Sharing the field among bonds: the XYZ model in a field on a graph of five sites and five bonds

Each site has a spin ½ with Pauli matrices X, Y, Z, and a string is a product of these. Enclose the lowest eigenvalue E₀ of
  (a) H = −2X₁X₂ − Y₁Y₂ + 2Z₁Z₂ − 4X₂X₃ − Y₂Y₃ − Z₂Z₃ − 2X₂X₄ − Y₂Y₄ − Z₂Z₄ − 2X₃X₄ − Y₃Y₄ + 2Z₃Z₄ − 2X₄X₅ − Y₄Y₅ − Z₄Z₅ − 4Z₁ − 6Z₂ − 2Z₃ − 2Z₄ − 4Z₅
  (b) H = −7X₁X₂ − 2Y₁Y₂ + 2Z₁Z₂ − 18X₂X₃ − 8Y₂Y₃ − 18X₂X₄ − 8Y₂Y₄ − 18X₃X₄ − 8Y₃Y₄ − 7X₄X₅ − 2Y₄Y₅ + 2Z₄Z₅ − 6Z₁ − 30Z₂ − 24Z₃ − 30Z₄ − 6Z₅
  (c) H = −4X₁X₂ − Y₁Y₂ − Z₁Z₂ − 4X₂X₃ − Y₂Y₃ + 2Z₂Z₃ − 4X₂X₄ − Y₂Y₄ − Z₂Z₄ − 2X₃X₄ + Y₃Y₄ − Z₃Z₄ − 2X₄X₅ − Y₄Y₅ − Z₁ − 8Z₂ − 6Z₃ − Z₄ − Z₅

Bounds are rounded outwards (lower ones down, upper ones up). Percentages come from the rounded numbers as printed.

(a) Giving each term its own lowest eigenvalue, E₀ ≥ −42. On one bond, ZZ = q = ±1 is conserved, so YY = −qXX and the second Z is q times the first. That leaves two anticommuting strings, so xXX + yYY + zZZ with fields −b and −b′ has the lowest level qz − √((x − qy)² + (b + qb′)²), listed below for q = 1 and then −1. Each site's field may be divided among its bonds so as to raise the total. Split H into the left sides of
  −2X₁X₂ − Y₁Y₂ + 2Z₁Z₂ − 4Z₁ − 3Z₂ ≥ min(2 − √(1² + 7²), −2 − √(3² + 1²)) = −2 − √10
  −4X₂X₃ − Y₂Y₃ − Z₂Z₃ − (5/2)Z₂ + (1/2)Z₃ ≥ min(−1 − √(3² + 2²), 1 − √(5² + 3²)) = 1 − √34
  −2X₂X₄ − Y₂Y₄ − Z₂Z₄ − (1/2)Z₂ ≥ min(−1 − √(1² + (1/2)²), 1 − √(3² + (1/2)²)) = −1 − √5/2
  −2X₃X₄ − Y₃Y₄ + 2Z₃Z₄ − (5/2)Z₃ − (5/2)Z₄ ≥ min(2 − √(1² + 5²), −2 − √(3² + 0²)) = −5
  −2X₄X₅ − Y₄Y₅ − Z₄Z₅ + (1/2)Z₄ − 4Z₅ ≥ min(−1 − √(1² + (7/2)²), 1 − √(3² + (9/2)²)) = −1 − √53/2
So E₀ ≥ −8 − √5/2 − √10 − √34 − √53/2 ≥ −21.7514.

For an upper bound, take these blocks side by side (unnormalized, with Z = 1 on ↑):
  4|↑⟩ + |↓⟩ on site 1, with ⟨X₁⟩ = 8/17, ⟨Y₁⟩ = 0, ⟨Z₁⟩ = 15/17
  4|↑↑↑⟩ + 5|↑↑↓⟩ + 6|↑↓↑⟩ + |↑↓↓⟩ + 3|↓↑↑⟩ + |↓↑↓⟩ + 2|↓↓↑⟩ + |↓↓↓⟩ on sites 2, 3 and 4, with ⟨X₂⟩ = 20/31, ⟨Y₂⟩ = ⟨Y₄⟩ = 0, ⟨Z₂⟩ = 21/31, ⟨Z₃⟩ = 3/31, ⟨X₄⟩ = 2/3, ⟨Z₄⟩ = 37/93, ⟨X₂X₃⟩ = 64/93, ⟨X₂X₄⟩ = 18/31, ⟨Y₂Y₃⟩ = 4/31, ⟨Y₂Y₄⟩ = 14/93, ⟨Z₂Z₃⟩ = −1/93, ⟨Z₂Z₄⟩ = 5/31, ⟨X₃X₄⟩ = 26/31, ⟨Y₃Y₄⟩ = 50/93, ⟨Z₃Z₄⟩ = −13/31
  6|↑⟩ + |↓⟩ on site 5, with ⟨X₅⟩ = 12/37, ⟨Y₅⟩ = 0, ⟨Z₅⟩ = 35/37
A term's mean is the product of its parts' means in the blocks. This gives ⟨H⟩ = −2·(8/17)·(20/31) + 2·(15/17)·(21/31) − 4·(64/93) − 4/31 + 1/93 − 2·(18/31) − 14/93 − 5/31 − 2·(26/31) − 50/93 + 2·(−13/31) − 2·(2/3)·(12/37) − (37/93)·(35/37) − 4·(15/17) − 6·(21/31) − 2·(3/31) − 2·(37/93) − 4·(35/37) ≤ −19.9853.

Hence −21.7514 ≤ E₀ ≤ −19.9853, a gap of 8.8% of the trial energy's depth below the spectrum's mean (at 0). Numerically (uncertified) E₀ ≈ −20.4855, so the lower bound has 72% of the slack.

(b) Term by term, E₀ ≥ −196. Split H into the left sides of
  −7X₁X₂ − 2Y₁Y₂ + 2Z₁Z₂ − 6Z₁ − 6Z₂ ≥ min(2 − √(5² + 12²), −2 − √(9² + 0²)) = −11
  −18X₂X₃ − 8Y₂Y₃ − 12Z₂ − 12Z₃ ≥ min(−√(10² + 24²), −√(26² + 0²)) = −26
  −18X₂X₄ − 8Y₂Y₄ − 12Z₂ − 12Z₄ ≥ −26
  −18X₃X₄ − 8Y₃Y₄ − 12Z₃ − 12Z₄ ≥ −26
  −7X₄X₅ − 2Y₄Y₅ + 2Z₄Z₅ − 6Z₄ − 6Z₅ ≥ −11
So E₀ ≥ −100.

Both values of q tie on every bond, as these fields are tuned to make a product state exact. With ⟨Z⟩ = 2/3 and ⟨X⟩ = √5/3 on every site, ⟨H⟩ = −68·(5/9) + 4·(4/9) − 96·(2/3) = −100. The bounds meet, so E₀ = −100.

(c) Term by term, E₀ ≥ −43. Split H into the left sides of
  −4X₁X₂ − Y₁Y₂ − Z₁Z₂ − Z₁ − (3/2)Z₂ ≥ min(−1 − √(3² + (5/2)²), 1 − √(5² + (1/2)²)) = −1 − √61/2
  −4X₂X₃ − Y₂Y₃ + 2Z₂Z₃ − (9/2)Z₂ − 4Z₃ ≥ min(2 − √(3² + (17/2)²), −2 − √(5² + (1/2)²)) = −2 − √101/2
  −4X₂X₄ − Y₂Y₄ − Z₂Z₄ − 2Z₂ ≥ min(−1 − √(3² + 2²), 1 − √(5² + 2²)) = −1 − √13
  −2X₃X₄ + Y₃Y₄ − Z₃Z₄ − 2Z₃ ≥ min(−1 − √(3² + 2²), 1 − √(1² + 2²)) = −1 − √13
  −2X₄X₅ − Y₄Y₅ − Z₄ − Z₅ ≥ min(−√(1² + 2²), −√(3² + 0²)) = −3
So E₀ ≥ −8 − 2√13 − √61/2 − √101/2 ≥ −24.1412.

For an upper bound, take these blocks side by side:
  3|↑⟩ + 2|↓⟩ on site 1, with ⟨X₁⟩ = 12/13, ⟨Y₁⟩ = 0, ⟨Z₁⟩ = 5/13
  6|↑↑↑⟩ + 3|↑↑↓⟩ + 2|↑↓↑⟩ + 2|↑↓↓⟩ + 3|↓↑↑⟩ + 2|↓↑↓⟩ + |↓↓↑⟩ + |↓↓↓⟩ on sites 2, 3 and 4, with ⟨X₂⟩ = 14/17, ⟨Y₂⟩ = ⟨Y₄⟩ = 0, ⟨Z₂⟩ = ⟨X₂X₃⟩ = 19/34, ⟨Z₃⟩ = 12/17, ⟨X₄⟩ = 29/34, ⟨Z₄⟩ = ⟨Z₃Z₄⟩ = 8/17, ⟨X₂X₄⟩ = 25/34, ⟨Y₂Y₃⟩ = 1/34, ⟨Y₂Y₄⟩ = −3/34, ⟨Z₂Z₃⟩ = 13/34, ⟨Z₂Z₄⟩ = 11/34, ⟨X₃X₄⟩ = 23/34, ⟨Y₃Y₄⟩ = −7/34
  2|↑⟩ + |↓⟩ on site 5, with ⟨X₅⟩ = 4/5, ⟨Y₅⟩ = 0, ⟨Z₅⟩ = 3/5
This gives ⟨H⟩ = −4·(12/13)·(14/17) − (5/13)·(19/34) − 4·(19/34) − 1/34 + 2·(13/34) − 4·(25/34) + 3/34 − 11/34 − 2·(23/34) − 7/34 − 8/17 − 2·(29/34)·(4/5) − 5/13 − 8·(19/34) − 6·(12/17) − 8/17 − 3/5 ≤ −21.4873.

Hence −24.1412 ≤ E₀ ≤ −21.4873, a gap of 12% of the trial energy's depth below the spectrum's mean (at 0). Numerically E₀ ≈ −21.8659, so the lower bound has 86% of the slack.